Particular solutions in a convex hexagon

The vertices are A(0, 0), B(4, 2), C(5, 3), D(4, 4), E(1, 4) and F(0, 3), anticlockwise. Enclose the lowest eigenvalues of the continuum −∇² with hard walls.

Bounds are rounded outwards (lower ones down, upper ones up), and the relative error ε is rounded up.

In polar coordinates about a corner, with θ = 0 on the next side and continuous across the polygon, write [ν] = J_ν(1.34r) sin νθ. If ν is a multiple of 180°/angle, this vanishes on both adjacent sides. The sum u of the terms below solves −∇²u = 1.34²u exactly, and is fitted to be small on the walls. Every fit starts from an accurate finite-element estimate of the level.

corner | angle | terms | r, θ at (2, 2.5) | value there
A | 63.43° | −2.79[2.838] | 3.202, 24.8° | −1.13731
B | 161.57° | 0.96[1.114] − 2.25[2.228] − 1.32[3.342] + 0.16[4.456] | 2.062, 121.0° | 1.10498
C | 90° | −5.02[2] − 1.6[4] | 3.041, 54.5° | −1.35051
D | 135° | 0.38[4/3] + 1.19[8/3] − 3.11[4] | 2.500, 36.9° | 0.29597
E | 135° | 1.73[4/3] − 1.41[8/3] + 1.74[4] | 1.803, 78.7° | 1.00752
F | 135° | 1.7[4/3] − 2.17[8/3] + 0.38[4] | 2.062, 76.0° | 1.07916

side | u at its midpoint, corner by corner | proved bound on its size along the side
AB | 0.2292 + 0.9670 − 0.6155 − 0.5670 = 0.0137 | 0.018
BC | 0.0660 − 0.2441 + 0.7873 − 0.6110 = −0.0018 | 0.0056
CD | 0.4310 − 0.4737 + 0.4795 − 0.4356 = 0.0012 | 0.0073
DE | 0.1170 + 0.6869 − 1.9657 + 1.1577 = −0.0041 | 0.0073
EF | −0.4184 − 0.1102 + 1.0119 − 0.4800 = 0.0033 | 0.0071
FA | −0.5918 + 1.4989 − 0.9561 + 0.0604 = 0.0114 | 0.013

On the disc of radius 1.3 about (2, 2.5), the angular mean of u is 0.9998 J₀(1.34r), whose square integrates to 0.9998²π×1.3²(J₀² + J₁²), with J₀ = 0.3737 and J₁ = 0.5798 at the rim. So ‖u‖ ≥ 1.58. Then ε = (wall maximum)√area/‖u‖ ≤ 0.018√12.5/1.58 ≤ 0.041, and Moler–Payne puts a level between 1.34²/(1 ± ε), in [1.72, 1.88]. It is λ₁, since finite elements prove λ₂ ≥ 3.35. Longer sums, with the wavenumber refitted, give:

terms | relative error ε | lower | upper | time
24 | 0.0019 | 1.7975 | 1.8045 | 0.3 s
32 | 3.6×10⁻⁵ | 1.80094 | 1.80108 | 0.4 s
40 | 4.5×10⁻⁶ | 1.800999 | 1.801016 | 0.4 s
48 | 2.7×10⁻⁷ | 1.80100678 | 1.80100776 | 0.5 s

With one corner left out and all 40 terms placed at the others, ε is 0.017 without F (ν = 4/3), 0.016 without E (ν = 4/3), 0.014 without B (ν = 1.114), 0.0088 without D (ν = 4/3), 6.1×10⁻⁵ without A (ν = 2.838) and 2.1×10⁻⁵ without C (ν = 2).

Higher levels are enclosed in the same way, and numbered by finite-element bounds on their neighbours.

level | the one before ≤ | the next ≥ | ε, 48 terms | enclosure
2 | 1.81 | 5.06 | 1.6×10⁻⁶ | 3.379792 to 3.379804
3 | 3.38 | 5.82 | 1.1×10⁻⁶ | 5.127954 to 5.127966
4 | 5.13 | 7.43 | 2.0×10⁻⁶ | 5.892579 to 5.892603